A Landau-level droplet of nine spin-polarized fermions at L = 43 with Gaussian repulsion: bounds from smaller clusters

Nine spin-polarized fermions in the plane are restricted to one Landau level, with orbitals of angular momentum 0, 1, 2, … and total angular momentum L = 43, which leaves 15 states. A pair of relative angular momentum m (odd) has the energy V_m = (3/4)^m, as for a Gaussian potential in the lowest level. Bound the least interaction energy E.

Bounds are rounded outwards (lower ones down, upper ones up), the certificate's constant down, and the first term of each S(x) up. Gaps come from the printed numbers.

The energy is Σ V_m n_m, where n_m ≥ 0 is the mean number of pairs with that m, so conditions on the n_m bound it from below. The m of the 36 pairs sum to 9/2 times the part of L that isn't in the centre of mass, so Σ m n_m ≤ 9·43/2 = 193.5, a mean m ≤ 43/8. The optimum, on the convex hull of V_m, is n₅ = 29.25 and n₇ = 6.75, with V₅ = 243/1024 and V₇ ≈ 0.1335, so E ≥ 29.25·(243/1024) + 6.75·0.1335 → 7.84.

The guiding-centre structure factor at wave number √x is a mean square. Averaged over directions, that says S(x) = 4.5 exp(x/2) + Σ n_m L_m(x) ≥ 0, with Laguerre's L_m. With the first term rounded up, that optimum has S(0.6) ≈ 6.08 + 29.25·(−0.534) + 6.75·(−0.504) ≈ −12.9. Imposing it at 19 points up to x = 5 gives 11.90, at n₁ ≈ 9.31, n₃ ≈ 5.16, n₅ ≈ 7.39, n₉ ≈ 11.87 and n₁₁ ≈ 2.26 (rounded afterwards). The rounded certificate is V_m ≥ 0.6795 − 0.0535 m + 0.342 L_m(0.6) + 0.00544 L_m(2.5) + 0.00249 L_m(3) for m = 1, 3, …, 43, so E ≥ 36·0.6795 − 0.0535·193.5 − 0.342·6.08 − 0.00544·15.71 − 0.00249·20.17 ≥ 11.89. The unrounded certificate, which isn't printed, proves the stronger 11.90.

Clusters give another bound. Let e_k(M) be the least energy of k particles with angular momentum M. Any k of the nine have the same energy per pair as the whole, and a mean internal M ≤ 43(k − 1)/8, so the lower convex hull of e_k over all M ≤ 43 bounds that energy. Only M near the mean are listed, but the hull also takes in the others, bounded by diagonalization or by the hull for k − 1.
k = 3, mean M ≤ 43/4: for M = 6 to 15, e₃ ≥ 1.3463, 1.3463, 1.178, 0.9, 0.9, 0.8222, 0.6023, 0.6023, 0.578, 0.4027. The hull rests on M = 9 and 12, so E ≥ (36/3)·[(5/12)·0.9 + (7/12)·0.6023] ≥ 8.71.
k = 4, mean M ≤ 129/8: for M = 12 to 21, e₄ ≥ 2.3539, 2.1856, 1.9264, 1.9264, 1.7992, 1.6661, 1.4251, 1.4251, 1.3632, 1.2628. The hull rests on M = 14 and 18, so E ≥ (36/6)·[(15/32)·1.9264 + (17/32)·1.4251] ≥ 9.96.
k = 5, mean M ≤ 43/2: for M = 17 to 26, e₅ ≥ 3.9294, 3.6185, 3.4762, 3.218, 3.218, 3, 2.86, 2.759, 2.5323, 2.5033. The hull rests on M = 20 and 25, so E ≥ (36/10)·[(7/10)·3.218 + (3/10)·2.5323] ≥ 10.84.
k = 6, mean M ≤ 215/8: for M = 22 to 31, e₆ ≥ 5.8679, 5.6232, 5.3783, 5.1067, 4.9861, 4.7162, 4.7162, 4.5193, 4.2875, 4.1547. The hull rests on M = 21 and 27, so E ≥ (36/15)·[(1/48)·5.8679 + (47/48)·4.7162] ≥ 11.37.
k = 7, mean M ≤ 129/4: for M = 28 to 37, e₇ ≥ 7.751, 7.751, 7.5547, 7.2567, 7.0215, 6.7707, 6.6666, 6.3866, 6.3295, 6.2179. The hull rests on M = 28 and 33, so E ≥ (36/21)·[(3/20)·7.751 + (17/20)·6.7707] ≥ 11.85.
k = 8, mean M ≤ 301/8: for M = 33 to 42, e₈ ≥ 10.7202, 10.4239, 10.105, 9.7655, 9.7655, 9.5802, 9.3006, 9.0348, 8.8255, 8.5754. The hull rests on M = 36 and 42, so E ≥ (36/28)·[(35/48)·9.7655 + (13/48)·8.5754] ≥ 12.14.

From above, the best single configuration, in the orbitals 0, 1, 3, 4, 5, 6, 7, 8, 9, has n₁, n₃, …, n₁₅ ≈ 9.46, 7.75, 5.54, 4.36, 3.13, 2.68, 1.75, 0.96 and, from all its unrounded n_m, E ≤ 12.67. Diagonalization gives 9.20, 7.92, 5.43, 4.46, 3.27, 2.61, 1.72, 0.97 and E ≤ 12.55.
bound | largest matrix | E ≥ | gap/12.55 | time
pairs | 1 | 7.84 | 38% | –
pairs and S(x) | 1 | 11.90 | 5.2% | 20 ms
k = 3 | 19 | 8.71 | 31% | 20 ms
k = 4 | 84 | 9.96 | 21% | 40 ms
k = 5 | 540 | 10.84 | 14% | 0.4 s
k = 6 | 282 | 11.37 | 9.4% | 0.1 s
k = 7 | 522 | 11.85 | 5.6% | 0.3 s
k = 8 | 146 | 12.14 | 3.3% | 60 ms

For L = 40 to 45, the best of these methods, rerun at each L, put E in [12.90, 13.40], [12.59, 13.12], [12.36, 12.84], [12.14, 12.55], [11.91, 12.23], [11.69, 11.90]. So it falls strictly on reaching L = 45, where the lowest state can't be a centre-of-mass excitation.